A ladder of bounds on the lowest ¹A₁, ³B₂ and ¹B₂ levels of two electrons on charges 3/2, 3/2, 3/2 and 1 (centred triangle, R = 1.5 bohr)

Two electrons move in the continuum around fixed point charges: X(2), X(3) and X(4) form an equilateral triangle, at a distance R from X(1) at its centre, where R = 1.5. In atomic units Ĥ = h₁ + h₂ + 1/r₁₂, with h = −∇²/2 − (3/2)/r_X(1) − (3/2)/r_X(2) − (3/2)/r_X(3) − 1/r_X(4). Energies omit the Coulomb energy among the centres, (3/2)/1.5 + 2·(9/4)/1.5 + 2·(3/2)/2.598 + (9/4)/2.598 ≈ 6.021. The point group is C2v, with X(1) at (0, 0, 0.14), X(2) at (0, 1.30, −0.61), X(3) at (0, −1.30, −0.61) and X(4) at (0, 0, 1.64). In each of the sectors ¹A₁ (totally symmetric), ³B₂ (transforming like y) and ¹B₂, the levels are E₀ ≤ E₁ ≤ …, with each multiplet counted once. Enclose E₀.

Bounds are rounded outwards (lower ones and ρ down, upper ones up). Percentage gaps come from the printed numbers.

The simplest bound unites the centres. With the hydrogen-like g_A = −∇²/2 − 5.5/r_A, h = (3/11)g_X(1) + (3/11)g_X(2) + (3/11)g_X(3) + (2/11)g_X(4), so dropping the repulsion and filling each g's shells gives at least −30.25 for singlets (1s²) and −18.90625 for triplets (1s 2s). The states of h below −0.68 are counted by the eigenvalues above 1 of its Birman–Schwinger kernel. Expanding that in 1540 Sturmians, with a bound on the rest, shows that eigenvalue number 31 is at most 0.977, so there are only 30: 13×a₁ + 7×b₂ + 7×b₁ + 3×a₂. Gaussian orbitals |i⟩ approximate those, and 3×a₁ + 2×b₂ + a₂ + b₁ more allow for correlation. Bounds on their residuals prove h ≥ Σ eᵢ|i⟩⟨i| − 0.68(1 − P), where P projects on all 37. These are the main ones used below, with their radius about the centre of charge, their mean inverse distance from each kind of centre (which shows where they sit) and their e:

orbital | √⟨r²⟩ | ⟨1/r_X(1)⟩ | ⟨1/r_X(2)⟩ | ⟨1/r_X(4)⟩ | e
1a₁ | 1.07 | 1.51 | 0.76 | 0.61 | −3.831
1b₂ | 1.61 | 0.71 | 1.05 | 0.42 | −2.953
2a₁ | 1.65 | 0.83 | 0.77 | 0.78 | −2.663
3a₁ | 1.96 | 0.91 | 0.58 | 0.82 | −2.128
2b₂ | 2.2 | 0.56 | 0.52 | 0.55 | −1.652
3b₂ | 3.2 | 0.42 | 0.44 | 0.30 | −1.330

¹A₁ has 16·17/2 (a₁⊗a₁) + 9·10/2 (b₂⊗b₂) + 8·9/2 (b₁⊗b₁) + 4·5/2 (a₂⊗a₂) = 227 configurations. ³B₂ has 16·9 (a₁⊗b₂) + 8·4 (b₁⊗a₂) = 176 configurations. ¹B₂ has 16·9 (a₁⊗b₂) + 8·4 (b₁⊗a₂) = 176 configurations. Without repulsion a configuration has its bare energy, the sum of its e. A state with an electron outside P is only known to lie above −3.831 − 0.68 = −4.511, a ceiling on every bound from these orbitals. Bazley's projection restores part of the repulsion: by Cauchy–Schwarz, 1/r₁₂ is at least the operator that is (Q r₁₂ Q)⁻¹ on a set Q of configurations and 0 elsewhere, so that replacement lowers every level.

Alone in Q, a configuration is lifted by 1/⟨r₁₂⟩, which is less than its true ⟨1/r₁₂⟩, while the others stay at their bare energies. The lowest few are:

sector | configuration | bare | ⟨r₁₂⟩ | bare + 1/⟨r₁₂⟩ | ⟨1/r₁₂⟩
¹A₁ | (1a₁)² | −3.831 − 3.831 = −7.662 | 1.367 | −6.93 | 0.972
¹A₁ | 1a₁ 2a₁ | −3.831 − 2.663 = −6.494 | 1.635 | −5.88 | 0.825
¹A₁ | 1a₁ 3a₁ | −3.831 − 2.128 = −5.959 | 1.986 | −5.46 | 0.764
¹A₁ | (1b₂)² | −2.953 − 2.953 = −5.906 | 1.955 | −5.39 | 0.760
³B₂ | 1a₁ 1b₂ | −3.831 − 2.953 = −6.784 | 2.054 | −6.30 | 0.555
³B₂ | 1b₂ 2a₁ | −2.953 − 2.663 = −5.616 | 2.420 | −5.20 | 0.469
³B₂ | 1a₁ 2b₂ | −3.831 − 1.652 = −5.483 | 2.318 | −5.05 | 0.503
³B₂ | 1a₁ 3b₂ | −3.831 − 1.330 = −5.161 | 3.167 | −4.85 | 0.378
¹B₂ | 1a₁ 1b₂ | −3.831 − 2.953 = −6.784 | 1.518 | −6.13 | 0.853
¹B₂ | 1b₂ 2a₁ | −2.953 − 2.663 = −5.616 | 1.860 | −5.08 | 0.773
¹B₂ | 1a₁ 2b₂ | −3.831 − 1.652 = −5.483 | 2.271 | −5.04 | 0.562
¹B₂ | 1a₁ 3b₂ | −3.831 − 1.330 = −5.161 | 3.141 | −4.84 | 0.429

With Q made of all configurations of the lowest orbitals (30 s in all), each sector's first two levels are bounded as follows:

orbitals | size of Q in ¹A₁ | E₀ ≥ | E₁ ≥ | size of Q in ³B₂ | E₀ ≥ | E₁ ≥ | size of Q in ¹B₂ | E₀ ≥ | E₁ ≥
1 | 1 | −6.931 | −6.494 | 0 | −6.784 | −5.616 | 0 | −6.784 | −5.616
2 | 2 | −6.918 | −6.494 | 1 | −6.298 | −5.616 | 1 | −6.126 | −5.616
3 | 4 | −6.906 | −5.959 | 2 | −6.295 | −5.483 | 2 | −6.114 | −5.483
4 | 7 | −6.878 | −5.868 | 3 | −6.280 | −5.483 | 3 | −6.114 | −5.483
6 | 12 | −6.873 | −5.865 | 4 | −6.280 | −5.483 | 4 | −6.109 | −5.483
9 | 20 | −6.871 | −5.859 | 11 | −6.277 | −5.190 | 11 | −6.102 | −5.161
13 | 34 | −6.865 | −5.843 | 21 | −6.270 | −5.181 | 21 | −6.086 | −5.092
30 | 153 | −6.857 | −5.834 | 112 | −6.266 | −5.176 | 112 | −6.078 | −5.084
33 | 190 | −6.848 | −5.828 | 141 | −6.263 | −5.172 | 141 | −6.069 | −5.081
37 | 227 | −6.841 | −5.813 | 176 | −6.258 | −5.167 | 176 | −6.055 | −5.076

For a normalized ψ of K symmetrized correlated Gaussians, λ = ⟨Ĥ⟩ is an upper bound and r = (Ĥ − λ)ψ is the residual. If λ < ρ ≤ E₁, then (Ĥ − E₀)(Ĥ − ρ) ≥ 0, which gives Temple's E₀ ≥ λ − ‖r‖²/(ρ − λ). Even with half its kinetic energy, h is certified to stay above −5.2. So with T the electrons' kinetic energy and any s > 0, Ĥ + c ≥ (T + s)/2 for c = 10.4 + s/2. Dividing the product by Ĥ + c discounts the residual's short wavelengths, and gives the weighted bound E₀ ≥ λ − μ(ρ + c)/(ρ − λ) for a certified μ ≥ 2⟨r|(T + s)⁻¹|r⟩. Both norms are rounded up far enough to cover the rounding of λ.

¹A₁ has ρ = −5.813, s = 2 and c = 11.4:

K | λ | ‖r‖² | μ | Temple's bound | weighted bound | seconds
4 | −6.722 | 2.79 | 0.122 | −9.80 | −7.472 | 0.3
8 | −6.765 | 2.19 | 0.0507 | −9.07 | −7.063 | 0.7
16 | −6.7830 | 1.12 | 0.0162 | −7.94 | −6.8764 | 1.3
32 | −6.7893 | 0.638 | 0.00316 | −7.443 | −6.8074 | 3.3
64 | −6.79045 | 0.291 | 0.000442 | −7.089 | −6.79298 | 8.0
128 | −6.790605 | 0.122 | 4.98×10⁻⁵ | −6.916 | −6.790890 | 25
256 | −6.7906222 | 0.0476 | 6.97×10⁻⁶ | −6.8394 | −6.7906621 | 90

In the last row ρ − λ = 0.9776222, so the weighted bound subtracts 6.97×10⁻⁶·5.587/0.9776222 ≤ 0.0000399.

³B₂ has ρ = −5.167, s = 2 and c = 11.4:

K | λ | ‖r‖² | μ | Temple's bound | weighted bound | seconds
4 | −6.179 | 2.86 | 0.106 | −9.01 | −6.832 | 0.3
8 | −6.221 | 2.11 | 0.0384 | −8.23 | −6.449 | 0.6
16 | −6.2352 | 1.36 | 0.0104 | −7.51 | −6.2959 | 1.3
32 | −6.2388 | 0.609 | 0.00205 | −6.808 | −6.2508 | 2.8
64 | −6.23955 | 0.284 | 0.000273 | −6.505 | −6.24114 | 8.6
128 | −6.239650 | 0.109 | 2.87×10⁻⁵ | −6.342 | −6.239817 | 29
256 | −6.2396598 | 0.0356 | 4.15×10⁻⁶ | −6.2729 | −6.2396840 | 95

In the last row ρ − λ = 1.0726598, so the weighted bound subtracts 4.15×10⁻⁶·6.233/1.0726598 ≤ 0.0000242.

¹B₂ has ρ = −5.076, s = 2 and c = 11.4:

K | λ | ‖r‖² | μ | Temple's bound | weighted bound | seconds
4 | −5.941 | 3.26 | 0.131 | −9.71 | −6.899 | 0.3
8 | −5.987 | 1.97 | 0.0500 | −8.15 | −6.335 | 0.6
16 | −6.0048 | 1.31 | 0.0149 | −7.42 | −6.1063 | 1.2
32 | −6.0105 | 0.698 | 0.00322 | −6.758 | −6.0323 | 2.6
64 | −6.01169 | 0.318 | 0.000411 | −6.352 | −6.01447 | 8.0
128 | −6.011835 | 0.136 | 4.69×10⁻⁵ | −6.158 | −6.012152 | 27
256 | −6.0118509 | 0.0553 | 7.41×10⁻⁶ | −6.0710 | −6.0119010 | 100

In the last row ρ − λ = 0.9358509, so the weighted bound subtracts 7.41×10⁻⁶·6.324/0.9358509 ≤ 0.0000501.

Here are the lower bounds together. In brackets is each one's gap to the best upper bound, relative to the ionization energy (the ion's ground energy, from a separate trial function, less this level's upper bound: −3.826 + 6.790 = 2.964 for ¹A₁, −3.826 + 6.239 = 2.413 for ³B₂, −3.826 + 6.011 = 2.185 for ¹B₂).

method | ¹A₁ | ³B₂ | ¹B₂
united centres | −30.25 (791%) | −18.907 (525%) | −30.25 (1109%)
bare | −7.662 (29%) | −6.784 (23%) | −6.784 (35%)
Bazley, one configuration | −6.931 (4.7%) | −6.298 (2.4%) | −6.126 (5.2%)
Bazley, 37 orbitals | −6.841 (1.7%) | −6.258 (0.76%) | −6.055 (2.0%)
Temple | −6.8394 (1.6%) | −6.2729 (1.4%) | −6.0710 (2.7%)
weighted | −6.7906621 (0.0013%) | −6.2396840 (0.0010%) | −6.0119010 (0.0023%)
E₀ ∈ | [−6.7906621, −6.7906222] | [−6.2396840, −6.2396598] | [−6.0119010, −6.0118509]

³B₂ − ¹A₁ is in [0.5509382, 0.5510023], and the first row whose bound on ³B₂ proves that order is "bare". ¹B₂ − ¹A₁ is in [0.7787212, 0.7788112], and the first row whose bound on ¹B₂ proves that order is "bare". Adding at least 6.020 for the centres puts ¹A₁ above −0.771, at least 1.479 above separated centres with one 1s electron on a charge 3/2 and one 1s electron on another charge 3/2 (−9/8 − 9/8 = −2.25). Adding at least 6.020 for the centres puts ³B₂ above −0.220, at least 2.030 above separated centres with one 1s electron on a charge 3/2 and one 1s electron on another charge 3/2. The lowest triplet is ³B₂, as the same methods give ³A₁ ≥ −5.955, ³B₁ ≥ −5.389 and ³A₂ ≥ −4.865. The last trial functions have these means, which are not bounds (Σ runs over the electrons, and equivalent centres are averaged):

state | kinetic energy | r₁₂ | 1/r₁₂ | Σ1/r_X(1) | Σ1/r_X(2) | Σ1/r_X(4)
¹A₁ | 2.257 | 1.66 | 0.766 | 2.619 | 1.567 | 1.184
³B₂ | 2.819 | 2.20 | 0.515 | 2.078 | 1.816 | 1.007
¹B₂ | 2.848 | 1.80 | 0.685 | 2.233 | 1.706 | 1.078